Choosing N-representability conditions beyond P, Q and G: two Cl–O σ bonds and two lone pairs of dichlorine monoxide with its Cl1–O and O–Cl3 bonds stretched to 2.95 Å

Dichlorine monoxide (Cl₂O, SMILES ClOCl, with its heavy atoms numbered from the left), with its Cl1–O and O–Cl3 bonds stretched from 1.69 to 2.95 Å. It lies in the yz plane. We keep 8 electrons in 6 atom-centred combinations of RHF/6-31G orbitals, and freeze the other 34. They are 1 = p(Cl1), 2 = px(Cl1), 3 = p(Cl1→O), 4 = p(O→Cl1), 5 = p(O→Cl3), 6 = p(Cl3→O).

H = Σ h_pq E_pq + ½ Σ (pq|rs)(E_pq E_rs − δ_qr E_ps), where E_pq = a_p†a_q + b_p†b_q, and a and b annihilate up and down electrons. Our bounds are for this finite model, defined by these rounded integrals, with h_pq = h_qp, (pq|rs) = (qp|rs) = (rs|pq) and all others zero. All energies are in millihartree.
h11 = −2871, h22 = −2870, h33 = −2882, h44 = −2485, h55 = −2449, h66 = −1499, h13 = −1, h15 = 2, h34 = 3, h35 = 1, h36 = 1, h45 = 3, h46 = −3, h56 = −15
(11|11) = 536, (11|22) = 477, (11|33) = 469, (11|44) = 182, (11|55) = 173, (11|66) = 109, (22|22) = 537, (22|33) = 469, (22|44) = 182, (22|55) = 172, (22|66) = 108, (33|33) = 519, (33|44) = 204, (33|55) = 190, (33|66) = 112, (44|44) = 775, (44|55) = 697, (44|66) = 190, (55|55) = 775, (55|66) = 204, (66|66) = 520
(12|12) = 30, (13|13) = 29, (23|23) = 29, (34|34) = 2, (45|45) = 39, (56|56) = 2
(11|15) = −1, (11|34) = −5, (11|36) = −1, (11|45) = −1, (11|46) = 1, (22|15) = −1, (22|34) = −5, (22|36) = −1, (22|45) = −1, (22|46) = 1, (33|15) = −1, (33|34) = −4, (33|36) = −1, (33|45) = −1, (33|46) = 1, (44|15) = −2, (44|34) = −13, (44|35) = 2, (44|45) = 1, (44|46) = 2, (44|56) = −12, (55|13) = −1, (55|15) = −2, (55|34) = −12, (55|35) = 2, (55|45) = 1, (55|46) = 2, (55|56) = −13, (66|13) = 2, (66|35) = 1, (66|36) = −1, (66|45) = −1, (66|56) = −4
(13|14) = −1, (13|45) = 1, (23|24) = −1, (34|56) = 1, (35|45) = −1, (45|46) = −1

How cheaply can we bound the energy E of the lowest singlet to within 0.7? The variational 2-RDM (two-electron reduced density matrix) lower bound, or bootstrap, is a semidefinite program. Its unknowns are the one- and two-body moments (expectation values), and it minimizes ⟨H⟩ under conditions that the true state meets. The moments that it finds, the minimizer, need not be those of any state. They can be taken real, and averaged over spin rotations and the changes of orbitals' signs that leave H unchanged. We start with the sum rules ⟨N⟩ = 8, ⟨E_pq N⟩ = 8⟨E_pq⟩ and ⟨S²⟩ = 0, and with ⟨O†O⟩ ≥ 0 for every O that removes two electrons (the P condition), adds two (Q) or moves one (G). At each step we try further conditions, going on to larger ones, up to a limit, if none gains much. We shortlist them by their results, and from that list keep the cheapest that meets the target, or else the cheapest that gains at least three quarters as much as the best.

For orbital 1, say, α1 = a1†a1, β1 = b1†b1, α1′ = 1 − α1, n1 = E11, m1 = 2 − n1, q1 = n1 − 1, S1 is its spin, and s1 projects on single occupation. A configuration lists the number of electrons in each orbital. The upper bound comes from a truncated configuration-interaction (CI) trial state, here CI with a fixed number of electrons in each group of orbitals (2 in {1}, 2 in {2}, 2 in {3,4}, 2 in {5,6}), at −12662.19. Its main configurations, with their weights rounded down, are 221111 96.4%, 221120 1.1%, 220211 1.1%, 222011 0.61%, 221102 0.61%, 222020 0.02%. We build several such states with the help of full CI, which is affordable here, and pick one with a small error. Full CI also guides the search, by showing how much is left to gain. Numbers are computed in floating point unless they are called proved. Proved bounds are rounded outwards. Unproved energies and gains can be off by 1 in their last digit, as we round them so that they add up. Working uses the printed numbers, an expectation value given without working uses the unrounded moments, and a 0 may be a small number rounded.

Step 1. P, Q and G give −12665.74, which leaves a gap of 3.55. We show a few of the moments, rounded, in units of 10⁻⁴. We mostly pick ones that differ a lot from the trial state's, or that a test below depends on.
moment | meaning | trial state | minimizer
m1 | holes in p(Cl1) | 0 | 2672
q4 | excess electrons in p(O→Cl1) | 52 | 148
m1q4 | holes in p(Cl1) times excess electrons in p(O→Cl1) | 0 | −262
q3q5 | excess electrons in p(Cl1→O) times excess electrons in p(O→Cl3) | 3 | 346
q3q6 | excess electrons in p(Cl1→O) times excess electrons in p(Cl3→O) | −3 | 69
S1·S4 | spin correlation of p(Cl1) and p(O→Cl1) | 0 | −1387
E65 | an electron from p(O→Cl3) to p(Cl3→O) | 2354 | 2606
Against the trial state, the minimizer changes the terms of H that move no electrons by +1.3. Among the others, it saves most on moving an electron from p(O→Cl3) to p(Cl3→O) (−2.2).

Erdahl's T1 condition is ⟨O†O + OO†⟩ ≥ 0 for any sum O of products of three annihilators. The three-body terms cancel. T2 is like T1, but for products of a creator followed by two annihilators. The negative eigenvalues of the whole T1 matrix, over spin orbitals, add up to −3163 in those units, with most weight on products of the orbitals 456 (17%), 345 (14%), 344 (12%) and 446 (6%). Those of T2 add up to −18768, led by 4†56 (6%), 6†45 (5%), 5†34 (4%) and 5†45 (4%).

To find the numbered tests, we scan thousands of simple inequalities at the minimizer, and pick a few that it breaks, favouring short ones with a large estimated gain.

(1) X = α5 + β5 + α6 + β6 − β3 − 1 takes integer values, so X(X − 1) ≥ 0.
⟨½X(X − 1)⟩ = ⟨1 + 2 β3 − α5 − β5 − α6 − β6 − β3α5 − β3β5 − β3α6 − β3β6 + α5β5 + α5α6 + β5α6 + α5β6 + β5β6 + α6β6⟩ = 10000 + 2(6232) − 5060 − 5060 − 5008 − 5008 − 3997 − 2469 − 2614 − 3662 + 200 + 451 + 4523 + 4523 + 451 + 117 = −149, which is impossible. The trial state gives 0.

(2) An orbital that is empty or doubly occupied acts as a spin ½ (Anderson's pseudospin), which adding a pair flips. W = ¼[(n1 − 1)(n4 − 1) − (E14² + E41²)] is a product of the pseudospins of p(Cl1) and p(O→Cl1). It is ¼ or −¾ if neither is singly occupied, and otherwise 0. So W ≤ ¼(1 − s4).
⟨¼(1 − s4) − W⟩ = ⟨¼ − ¼ q4 − ¼ s4 + ¼ m1q4 + ½ E41²⟩ = 2500 − ¼(148) − ¼(9733) + ¼(−262) + ½(−31) ≈ −51, which is impossible. The trial state gives 32. Mixing in 51/83 ≈ 61% of the trial state would repair it, so alone it can close at most that much of the gap.

Braces limit O to some orbitals. Three sets in braces give the orbitals for each of O's three factors. Doublet or quartet limits O to that spin. We can ask that a few orbitals have a positive reduced density matrix, with only the electron numbers and spins that the other orbitals can complete. Its higher moments are new unknowns, shared with any other condition on those orbitals.
A condition's cost is its number of Lagrange multipliers: one for an equation or inequality, and r(r + 1)/2 for each spin block with r rows, which makes 2034 for P, Q and G. Its least eigenvalue is that of its matrix at the current minimizer, in the moments' units, with a row for each distinct product of operators. Its gain is the rise in the bound when we add it and solve again. A density matrix has a row for each allowed state. Higher moments are chosen to make the least eigenvalue as large as possible, even where kept conditions share them.
To search for good orbitals for a type of condition, we estimate the gains of many choices, solve with up to three of the most promising, and list the best. Other candidates may just take the orbitals of a numbered test. In all we solve with 17 conditions, and list 9.
condition | cost | least eigenvalue | gain
(2) alone | 1 | – | 0.07
(1) alone | 1 | – | 0.19
(2) for every choice of orbitals | 30 | – | 0.07
T1 on {4,5,6} | 37 | −223 | 0.43
T2 on {3,4}†{5,6}{5,6} | 39 | −341 | 1.17
T2 on {1,4} | 39 | −73 | 0.05
(1) for every choice of orbitals | 60 | – | 0.19
density matrix of {4,5,6} | 91 | −32 | 0.79
doublet T1 on {4,5}{3,5,6}{4,5,6} | 136 | −359 | 1.71
We keep doublet T1 on {4,5}{3,5,6}{4,5,6}, and the gap falls to 1.84.

Step 2.
moment | meaning | trial state | minimizer
m1 | holes in p(Cl1) | 0 | 2511
q3 | excess electrons in p(Cl1→O) | −52 | 2474
q3q4 | excess electrons in p(Cl1→O) times excess electrons in p(O→Cl1) | −180 | −223
E51 | an electron from p(Cl1) to p(O→Cl3) | 0 | 719
E64 | an electron from p(O→Cl1) to p(Cl3→O) | 0 | −288

The negative eigenvalues of T1 add up to −1427, led by 355 (13%), 144 (13%), 145 (11%) and 345 (9%). Those of T2 add up to −8769, led by 4†56 (8%), 6†56 (5%), 5†46 (4%) and 6†46 (4%).

(3) X = q3 + q4, the electrons in p(Cl1→O) and p(O→Cl1) less 2, takes integer values, so X² ≥ X.
⟨X⟩ = ⟨q3 + q4⟩ = 2474 + 123 = 2597
⟨X²⟩ = ⟨2 − s3 − s4 + 2 q3q4⟩ = 20000 − 7352 − 9771 + 2(−223) = 2431
⟨½X(X − 1)⟩ = ½(2431) − ½(2597) = −83, which is impossible. The trial state gives 0.

We solve with 12 conditions, and list 7.
condition | cost | least eigenvalue | gain
(3) alone | 1 | – | 0.06
(3) for every choice of orbitals | 15 | – | 0.06
T2 on {3,4}†{5,6}{5,6} | 39 | −70 | 0.25
T2 on {1,2} | 39 | 59 | 0.00
T2 on {3,4,5}†{5,6}{5,6} | 84 | −71 | 0.27
T1 on {3,4,5,6} | 220 | −60 | 0.30
doublet T1 on {4,5,6}{4,5,6}{1,3,5,6} | 351 | −189 | 0.59
We keep doublet T1 on {4,5,6}{4,5,6}{1,3,5,6}, and the gap falls to 1.25.

Step 3.
moment | meaning | trial state | minimizer
q3 | excess electrons in p(Cl1→O) | −52 | 1203
s3 | p(Cl1→O) singly occupied | 9820 | 8590
S1·S5 | spin correlation of p(Cl1) and p(O→Cl3) | 0 | −559
E51 | an electron from p(Cl1) to p(O→Cl3) | 0 | 363
E43m3 | an electron from p(Cl1→O) to p(O→Cl1), times holes in p(Cl1→O) | 1353 | 1199

The negative eigenvalues of T1 add up to −154, led by 344 (31%), 345 (17%), 445 (14%) and 446 (9%). Those of T2 add up to −1676, led by 4†56 (9%), 6†56 (7%), 6†46 (5%) and 1†15 (5%).

(4) X = α1′ + β3 + β4 − α5 − α6 takes integer values, so X(X − 1) ≥ 0.
⟨½X(X − 1)⟩ = ⟨α5 + α6 + α1′β3 + α1′β4 − α1′α5 − α1′α6 + β3β4 − β3α5 − β3α6 − β4α5 − β4α6 + α5α6⟩ = 5033 + 4984 + 506 + 107 − 456 − 193 + 1124 − 3993 − 2143 − 1750 − 3899 + 636 = −44, which is impossible. The trial state gives 0.

(5) This tests the amplitude for moving an electron from p(Cl1→O) to p(O→Cl1) with the T1 operators u = a3a4b4, v = a3b3a4, w = a4b4a6 and x = a2b2a4, writing (u,v) for ⟨u†v + vu†⟩.
(u,u) = ⟨α3α4β4 + α3′α4′β4′⟩ = ⟨1 − α3 − α4 − β4 + α3α4 + α3β4 + α4β4⟩ = 5
(v,v) = ⟨α3β3α4 + α3′β3′α4′⟩ = ⟨1 − α3 − β3 − α4 + α3β3 + α3α4 + β3α4⟩ = 596
(w,w) = ⟨α4β4α6 + α4′β4′α6′⟩ = ⟨1 − α4 − β4 − α6 + α4β4 + α4α6 + β4α6⟩ = 115
(x,x) = ⟨α2β2α4 + α2′β2′α4′⟩ = ⟨α4 + α2′β2′ − α2′α4 − β2′α4⟩ = 4903
(u,v) = ⟨b4†b3 − b4†b3α3 − b4†b3α4⟩ = −89
(u,w) = ⟨−a6†a3 + a6†a3α4 + a6†a3β4⟩ = 14
(u,x) = ⟨−a3†b4†b2a2⟩ = −153
(v,w) = ⟨−a6†b4†b3a3⟩ = 41
(v,x) = ⟨a3†b3†b2a2⟩ = −26
(w,x) = ⟨−a6†b4†b2a2⟩ = −7
For O = 20u + 3v − 3w + x, (O,O) = 400(5) + 9(596) + 9(115) + 4903 + 120(−89) − 120(14) + 40(−153) − 18(41) + 6(−26) − 6(−7) = −6030, which is impossible. The trial state gives 5850. So alone it can close at most 6030/11880 ≈ 51% of the gap.

T2′ extends T2 by letting each of its two squares add its own single annihilators, on any of the same orbitals, to O.
We solve with 27 conditions, and list 12.
condition | cost | least eigenvalue | gain
(4) alone | 1 | – | 0.02
(5) alone | 1 | – | 0.02
quartet T2 on {3,4}†{1,4,5,6}{3,4,5,6} | 210 | −46 | 0.07
T1 on {3,4,5,6} | 220 | −18 | 0.05
T2 on {1,3,4}†{5,6}{1,5,6} | 345 | −33 | 0.08
doublet T1 on {1,3,4}{1,3,4}{3,4,5,6} | 351 | −23 | 0.06
T2 on {3,5,6} | 423 | −7.4 | 0.02
T2′ on {3,5,6} | 606 | −8.5 | 0.03
T1 on {1,3,4,5,6} | 875 | −26 | 0.11
T2 on {1,3,4,5,6}†{4,5,6}{4,5,6} | 1155 | −24 | 0.14
T2 on {3,4,5,6} | 2380 | −40 | 0.21
all of T1 | 2695 | −28 | 0.13
We keep T2 on {3,4,5,6}, and the gap falls to 1.04.

Step 4.
moment | meaning | trial state | minimizer
m1 | holes in p(Cl1) | 0 | 797
q3 | excess electrons in p(Cl1→O) | −52 | 788
S1·S5 | spin correlation of p(Cl1) and p(O→Cl3) | 0 | −416
E51 | an electron from p(Cl1) to p(O→Cl3) | 0 | 343
E53 | an electron from p(Cl1→O) to p(O→Cl3) | 0 | −292
Against the trial state, the minimizer changes the terms of H that move no electrons by +0.85. Among the others, it saves most on moving an electron from p(Cl1) to p(O→Cl3) (−0.39), then an electron from p(Cl1→O) to p(O→Cl3) (−0.31), then an electron from p(O→Cl1) to p(Cl3→O) (−0.30).

The negative eigenvalues of T1 add up to −65, led by 266 (22%), 344 (15%), 144 (12%) and 345 (12%). Those of T2 add up to −992, led by 4†56 (9%), 1†15 (7%), 6†56 (7%) and 6†46 (5%).

We solve with 7 conditions, and list 4.
condition | cost | least eigenvalue | gain
density matrix of {3,4,5,6} | 507 | −2.0 | 0.53
doublet T1 on {4,5,6}{4,5,6}{1,2,3,5,6} | 630 | −6.7 | 0.00
T2 on {1,3,4,5,6}†{4,5,6}{4,5,6} | 1155 | −12 | 0.01
T2 on {1,3,4,5} | 2380 | −25 | 0.03
The last addition has cut the gain of T2 on {1,3,4,5,6}†{4,5,6}{4,5,6} from 0.14 to 0.01. We keep the density matrix of {3,4,5,6}, and the gap falls to 0.51.

These four additions cost 3374, and meet the target. Leaving out each addition in turn would lose 0.00, 0.19, 0.00 and 0.53. So T2 on {3,4,5,6}, the costliest that the target can spare, could now be dropped, which would save 2380 and leave a gap of 0.51. For comparison, P, Q and G would leave 1.12 with all of T1 at a cost of 2695, or 0.72 with all of T2′ at a cost of 30201.

For the conditions that we kept, the Lagrange multipliers write H as a constant plus terms with nonnegative expectation values (a sum-of-squares certificate, too long to print). Rounding them and the trial state, checking in exact arithmetic and rounding the result outwards proves −12662.70 ≤ E ≤ −12662.18.
Evaluating the certificate in the trial state shows where the remaining gap is, rounded so as to add up: 0.15 in Q, 0.04 in G, 0.04 in doublet T1 on {4,5,6}{4,5,6}{1,3,5,6} and 0.28 in the density matrix of {3,4,5,6}. The other conditions have under 0.01 each. Full CI gives −12662.66, so 0.47 of the gap is the trial state's own error.